Sharing out the kinetic energy in He₂H₆⁹⁺ as a piece of the simple cubic lattice

Nuclei 1–8, of charges 2, 1, 1, 1, 1, 1, 1, 2, are fixed at (0,0,1), (1,0,0), (1,0,1), (1,1,1), (2,0,1), (2,1,0), (2,1,1) and (3,1,1), in units of 0.6. An electron in ℝ³, at distances r₁, …, r₈ from them, has H = −½Δ − 2/r₁ − 1/r₂ − … − 1/r₇ − 2/r₈ in atomic units. How well do fragments of fewer than 8 nuclei bound its ground energy E from below?

Bounds are rounded outwards (lower ones down, upper ones up). Gaps, and the percentages of them closed, come from the printed bounds.

The point group C₂ makes the sites within {1,8}, {2,6}, {3,7} and {4,5} equivalent. The distances are
site | to 1 | to 2 | to 3 | to 4 | to 5 | to 6 | to 7 | to 8
1 | 0 | 0.849 | 0.6 | 0.849 | 1.2 | 1.47 | 1.34 | 1.90
2 | 0.849 | 0 | 0.6 | 0.849 | 0.849 | 0.849 | 1.04 | 1.47
3 | 0.6 | 0.6 | 0 | 0.6 | 0.6 | 1.04 | 0.849 | 1.34
4 | 0.849 | 0.849 | 0.6 | 0 | 0.849 | 0.849 | 0.6 | 1.2

If H is an average of Hamiltonians with charges on fewer sites, E is at least the average of their ground energies, since H's ground state is a trial state for each of these fragments. If each fragment's weight is shared among its images under C₂, it's enough to match the total charges 4 on {1,8}, 2 on {2,6}, 2 on {3,7} and 2 on {4,5}. Single atoms do best with charge 10 each and the weights 2/5, 1/5, 1/5 and 1/5, which gives E ≥ −50. For more sites, a search with linear programs picks weights, and charges in steps of 0.5. Beyond pairs it skips some sets of sites, favouring the most spread out. Pairs are certified in spheroidal coordinates, larger fragments by Birman–Schwinger.

With nearest-neighbour pairs:
−½Δ − 8/r₁ − 2/r₃ (sites 0.6 apart) ≥ −35.36, weight 1/2
−½Δ − 8/r₂ − 2/r₃ (sites 0.6 apart) ≥ −35.36, weight 1/4
−½Δ − 2/r₃ − 8/r₄ (sites 0.6 apart) ≥ −35.36, weight 1/4
The charges add up: (1/2)(8) = 4 on {1,8}; (1/4)(8) = 2 on {2,6}; (1/2)(2) + (1/4)(2) + (1/4)(2) = 2 on {3,7}; (1/4)(8) = 2 on {4,5}. So E ≥ −(1/2)(35.36) − (1/4)(35.36) − (1/4)(35.36) ≥ −35.36.

With all pairs:
−½Δ − 5/r₁ − 5/r₅ (sites 1.2 apart) ≥ −16.97, weight 2/5
−½Δ − 5/r₁ − 5/r₆ (sites 1.47 apart) ≥ −16.01, weight 1/5
−½Δ − 5/r₁ − 5/r₇ (sites 1.34 apart) ≥ −16.41, weight 1/5
−½Δ − 5/r₂ − 5/r₇ (sites 1.04 apart) ≥ −17.85, weight 1/5
The charges add up: (2/5)(5) + (1/5)(5) + (1/5)(5) = 4 on {1,8}; (1/5)(5) + (1/5)(5) = 2 on {2,6}; (1/5)(5) + (1/5)(5) = 2 on {3,7}; (2/5)(5) = 2 on {4,5}. So E ≥ −(2/5)(16.97) − (1/5)(16.01) − (1/5)(16.41) − (1/5)(17.85) ≥ −16.85.

With triples:
−½Δ − 3/r₁ − 2.5/r₂ − 3.5/r₇ (sites 0.849, 1.34, 1.04 apart) ≥ −11.49, weight 2/37
−½Δ − 3.5/r₁ − 3/r₂ − 4/r₇ ≥ −14.20, weight 67/148
−½Δ − 3.5/r₁ − 3/r₄ − 3.5/r₅ (sites 0.849, 1.2, 0.849 apart) ≥ −14.16, weight 11/74
−½Δ − 3/r₁ − 3/r₄ − 3.5/r₈ (sites 0.849, 1.90, 1.2 apart) ≥ −11.45, weight 13/74
−½Δ − 3.5/r₁ − 3/r₅ − 3/r₆ (sites 1.2, 1.47, 0.849 apart) ≥ −11.84, weight 25/148
The charges add up: (2/37)(3) + (67/148)(3.5) + (11/74)(3.5) + (13/74)(6.5) + (25/148)(3.5) = 4 on {1,8}; (2/37)(2.5) + (67/148)(3) + (25/148)(3) = 2 on {2,6}; (2/37)(3.5) + (67/148)(4) = 2 on {3,7}; (11/74)(6.5) + (13/74)(3) + (25/148)(3) = 2 on {4,5}. So E ≥ −(2/37)(11.49) − (67/148)(14.20) − (11/74)(14.16) − (13/74)(11.45) − (25/148)(11.84) ≥ −13.17.

With quadruples:
−½Δ − 3/r₁ − 2.5/r₂ − 2.5/r₇ − 2.5/r₈ (sites 0.849, 1.34, 1.90, 1.04, 1.47, 0.6 apart) ≥ −12.28, weight 2/7
−½Δ − 2.5/r₁ − 2/r₃ − 2/r₆ − 2.5/r₇ (sites 0.6, 1.47, 1.34, 1.04, 0.849, 0.6 apart) ≥ −11.47, weight 2/7
−½Δ − 3/r₁ − 2/r₄ − 2.5/r₅ − 2.5/r₆ (sites 0.849, 1.2, 1.47, 0.849, 0.849, 0.849 apart) ≥ −12.45, weight 2/7
−½Δ − 3/r₁ − 2.5/r₄ − 2.5/r₅ − 3/r₈ (sites 0.849, 1.2, 1.90, 0.849, 1.2, 0.849 apart) ≥ −13.24, weight 1/7
The charges add up: (2/7)(5.5) + (2/7)(2.5) + (2/7)(3) + (1/7)(6) = 4 on {1,8}; (2/7)(2.5) + (2/7)(2) + (2/7)(2.5) = 2 on {2,6}; (2/7)(2.5) + (2/7)(4.5) = 2 on {3,7}; (2/7)(4.5) + (1/7)(5) = 2 on {4,5}. So E ≥ −(2/7)(12.28) − (2/7)(11.47) − (2/7)(12.45) − (1/7)(13.24) ≥ −12.24.

All 8 nuclei together, with 9 Sturmian shells each, give −11.538 ≤ E ≤ −11.521 in 1.1 s. Gaps are measured from −11.521.
fragments | site sets tried | lower | gap/(−E) | previous gap closed | added time
atoms | 4 | −50 | 334% | – | –
nearest-neighbour pairs | 3 | −35.36 | 207% | 38% | 0.3 s
all pairs | 14 | −16.85 | 46% | 78% | 0.4 s
triples | 16 | −13.17 | 14% | 69% | 13 s
quadruples | 13 | −12.24 | 6.2% | 56% | 24 s

By weight, the chosen pairs are 1.25 apart, against 0.934 over all 28 pairs. Searching again without one pair and its equivalents takes −16.85 to −16.96 for {1,6}, −16.96 for {1,7}, −16.85 for {1,5} and −16.85 for {2,7}. The pair bound lets each fragment choose its own state, with these uncertified moments:
state | ⟨−½Δ⟩ | ⟨1/r⟩ at 1,8 | ⟨1/r⟩ at 2,6 | ⟨1/r⟩ at 3,7 | ⟨1/r⟩ at 4,5
{1,5}, charges 5, 5 | 11.5 | 2.84 | – | – | 2.84
{1,6}, charges 5, 5 | 12.0 | 2.80 | 2.80 | – | –
{1,7}, charges 5, 5 | 11.8 | 2.82 | – | 2.82 | –
{2,7}, charges 5, 5 | 11.1 | – | 2.90 | 2.90 | –
all 8 | 2.9 | 1.16 | 1.40 | 1.79 | 1.69
On average they pay 11.6 of kinetic energy for 28.5 of attraction, where the real state pays 2.9 for 14.4.

The nuclei repel by at least 47.41, so the −35.36 from nearest-neighbour pairs, unlike the atoms' bound, puts this geometry above −2, the energy of He⁺ and 7 distant bare nuclei.